A particle in a convex hexagon

The vertices are A(1, 0), B(3, 0), C(5, 1), D(4, 2), E(1, 2) and F(0, 1). Bound the lowest eigenvalue λ of the continuum −∇² with hard walls.

Bounds are rounded outwards (lower ones down, upper ones up), and mean energies are rounded up. Gaps and errors come from the printed bounds.

Each side has a linear function d that vanishes on it, and a point's distance from it is d/|∇d|.

side | function | length | value at (2, 1) | length/distance
AB | d₁ = y | 2 | 1 | 2
BC | d₂ = 2y + 3 − x | √5 | 3 | 5/3
CD | d₃ = 6 − x − y | √2 | 3 | 2/3
DE | d₄ = 2 − y | 3 | 1 | 3
EF | d₅ = x + 1 − y | √2 | 2 | 1
FA | d₆ = x + y − 1 | √2 | 2 | 1

The area is S = 7.5, the perimeter P = 11.479, and the last column adds up to Q = 9.3333. As d₁ + d₄ = 2, the inradius is R ≤ 2/(1 + 1) ≤ 1.000. With j = 2.4048255… the first zero of J₀, the classical inequalities for convex regions give:

name | inequality | bound
Hersch | λ ≥ (π/2R)² | 2.467
Makai | λ ≥ (πP/4S)² | 1.444
Faber–Krahn | λ ≥ πj²/S | 2.422
Pólya–Szegő | λ ≤ j²Q/2S | 3.599
Pólya | λ ≤ (πP/2S)² | 5.780

Next, |∇ψ|² = (8/9)(∂yψ)² + (1/18)(3∂xψ − ∂yψ)² + (1/18)(3∂xψ + ∂yψ)². The longest chords in these directions are 2×(0, 1) (between E and A), (6/5)×(3, −1) (between E and (23/5, 4/5)) and (5/4)×(3, 1) (between D and (1/4, 3/4)). On a chord t×v, the squared derivative along v costs at least π²/t², so λ ≥ π²(2/9 + 25/648 + 8/225) ≥ 2.924.

Barta's bound is the infimum of −∇²φ/φ for a positive φ. With φ = d₁^0.6 d₂^0.4 d₃^0.4 d₄^0.7 d₅^0.4 d₆^0.5 that ratio is

0.24/d₁² + 1.2/d₂² + 0.48/d₃² + 0.21/d₄² + 0.48/d₅² + 0.5/d₆² − 0.96/(d₁d₂) + 0.48/(d₁d₃) + 0.84/(d₁d₄) + 0.48/(d₁d₅) − 0.6/(d₁d₆) + 0.32/(d₂d₃) + 1.12/(d₂d₄) + 0.96/(d₂d₅) − 0.4/(d₂d₆) − 0.56/(d₃d₄) + 0.8/(d₃d₆) − 0.56/(d₄d₅) + 0.7/(d₄d₆).

Exact Bernstein coefficients on 13 triangles show it to be at least 1.99. At (2.2, 0.9), where d = (0.9, 2.6, 2.9, 1.1, 2.3, 2.1), it is 2.004. This bound is below Hersch's.

Crouzeix–Raviart elements prove λ₂ ≥ 5.31, so Temple's bound is mean − variance/(5.31 − mean). The trial states are d₁d₂d₃d₄d₅d₆ times a polynomial. The mean energy and variance below belong to the polynomial that is best for Temple, and Rayleigh's upper bound has its own.

degree | terms | mean | variance | Temple | Rayleigh | gap/Rayleigh | time
0 | 1 | 3.494 | 5.039 | 0.719 | 3.494 | 79% | 8 ms
1 | 3 | 3.428 | 4.634 | 0.965 | 3.380 | 71% | 8 ms
2 | 6 | 3.333 | 3.753 | 1.434 | 3.295 | 56% | 10 ms
4 | 15 | 3.325 | 2.553 | 2.038 | 3.260 | 37% | 20 ms
6 | 28 | 3.340 | 1.965 | 2.342 | 3.251 | 28% | 30 ms
8 | 45 | 3.343 | 1.647 | 2.505 | 3.2472 | 23% | 50 ms

Lehmann–Goerisch with 611 quintic finite-element functions gives 3.244349 ≤ λ ≤ 3.244358. Measured from the latter, Temple's error at degree 8 is about 260 times Rayleigh's. At B, with 153.4°, ψ grows as r^1.17, but these polynomials as r².